Local energies of the spin-1 XYZ chain with single-ion anisotropy and a field along x

Each site n ∈ ℤ has a spin Sₙ of length 1 (ħ = 1), and

H = Σₙ [−SˣₙSˣₙ₊₁ − 0.75 SʸₙSʸₙ₊₁ − 0.2 SᶻₙSᶻₙ₊₁ + (Sᶻₙ)² − 1.5 Sˣₙ].

Bound the ground-state energy per site, e, by Barta's inequality with Jastrow functions.

Bounds are rounded outwards (lower ones down, upper ones and ⟨H⟩ up). Gaps come from the printed bounds.

No off-diagonal element in the z basis is positive. The ground state is then nonnegative, so for any ψ > 0, e is an average of the local energy Hψ/ψ per site over configurations, and at least its minimum. For spins of length s and z component m, put ψ = φ Π √binomial(2s, s + m). A step from m to m ± 1 then contributes s ∓ m in place of a square root. In patterns, +, 0 and − are m = 1, 0 and −1.

For φ = 1 the local energy is −0.95 on the repeated pattern +, −2.5 on 0, −2 on +0, −2.05 on +−, −13/6 on +00 and −2.25 on +000, and a search of all patterns finds nothing lower than −2.5.

For φ = Πₙ u^((Sᶻₙ)²), lowering Sᶻₙ and lowering Sᶻₙ₊₁ multiplies φ by u^(−2Sᶻₙ − 2Sᶻₙ₊₁ + 2); lowering Sᶻₙ and raising Sᶻₙ₊₁, by u^(−2Sᶻₙ + 2Sᶻₙ₊₁ + 2); lowering Sᶻₙ, by u^(−2Sᶻₙ + 1) (with the values before the move).

pattern | local energy | at u = 19/20
+ | 0.8 − 0.25u⁻² − 1.5u⁻¹ | −1.0560
0 | −1.5u − u² | −2.3275
+0 | −0.5 − 0.75(u⁻¹ + u) | −2.0020
+− | 1.2 − 1.75u⁻² − 1.5u⁻¹ | −2.3180
+000 | −0.25 − 0.375u⁻¹ − 1.125u − 0.5u² | −2.1647

Each piece of the local energy depends on at most two consecutive spins, so a configuration is a path through overlapping words, and the lowest is a cycle. The table shows a few, including the lowest from a search of them all, the pattern 0, so e ≥ −2.3275.

For φ = Πₙ u^((Sᶻₙ)²) v^(SᶻₙSᶻₙ₊₁), lowering Sᶻₙ and lowering Sᶻₙ₊₁ multiplies φ by u^(−2Sᶻₙ − 2Sᶻₙ₊₁ + 2) v^(−Sᶻₙ₋₁ − Sᶻₙ − Sᶻₙ₊₁ − Sᶻₙ₊₂ + 1); lowering Sᶻₙ and raising Sᶻₙ₊₁, by u^(−2Sᶻₙ + 2Sᶻₙ₊₁ + 2) v^(−Sᶻₙ₋₁ + Sᶻₙ − Sᶻₙ₊₁ + Sᶻₙ₊₂ − 1); lowering Sᶻₙ, by u^(−2Sᶻₙ + 1) v^(−Sᶻₙ₋₁ − Sᶻₙ₊₁).

pattern | local energy | at u = 7/8, v = 12/13
+ | 0.8 − 0.25u⁻²v⁻³ − 1.5u⁻¹v⁻² | −1.6271
0 | −1.5u − 0.875u²v⁻¹ − 0.125u²v | −2.1266
+0 | 0.5 − 0.75u⁻¹ − 0.125v⁻¹ − 0.875v − 0.375(uv⁻² + uv²) | −1.9649
+− | 1.2 − 1.75u⁻²v³ − 1.5u⁻¹v² | −2.0585
+0− | 0.15 − (7/12)u⁻²v − u⁻¹v − (1/12)v² − 0.5u | −2.1167
++−− | 1 − 0.875u⁻²v⁻¹ − 0.125u⁻²v − 1.5u⁻¹ | −2.1031

With words of four spins, the search finds no cycle below the pattern 0, so e ≥ −2.1266.

A matrix-product state of bond dimension 8 gives e ≤ −2.05302. Each row below optimizes one factor for every product of z components of its type and of even degree. The factors printed above were simplified, so a row of the same type can do better. A gap is the distance to −2.05302 as a fraction of that bound's depth below the infinite-temperature energy of 2/3.

products | factors | e ≥ | gap | some lowest patterns | ⟨H⟩ in ψ | time
one site | 1 | −2.324 | 10% | 0, +− | −2.021 | 0.01 s
pairs, distance ≤ 1 | 2 | −2.119 | 2.4% | 0, +−0, ++−− | −2.0505 | 0.01 s
pairs, distance ≤ 2 | 3 | −2.082 | 1.1% | 0, +−, ++−− | −2.05282 | 0.02 s
pairs, distance ≤ 3 | 4 | −2.073 | 0.73% | +, 0, +− | −2.05293 | 0.1 s
pairs, distance ≤ 4 | 5 | −2.073 | 0.73% | +, 0, +− | not computed | 0.9 s
degree ≤ 4, distance ≤ 2 | 8 | −2.066 | 0.48% | 0, +−, +−00 | −2.05292 | 0.05 s
degree ≤ 4, distance ≤ 3 | 17 | −2.0560 | 0.11% | +, 0, +000− | −2.05301 | 0.3 s

So local energies and that state give −2.0560 ≤ e ≤ −2.05302. The lower bound comes from the optimized factors of the row “degree ≤ 4, distance ≤ 3”, by a separate certificate that is not printed. For comparison, locally translation-invariant density matrices on four spins give e ≥ −2.05345 (0.1 s), a gap of 0.00043, which is 6.9 times narrower than the 0.00298 of local energies. Altogether, with those density matrices, −2.05345 ≤ e ≤ −2.05302.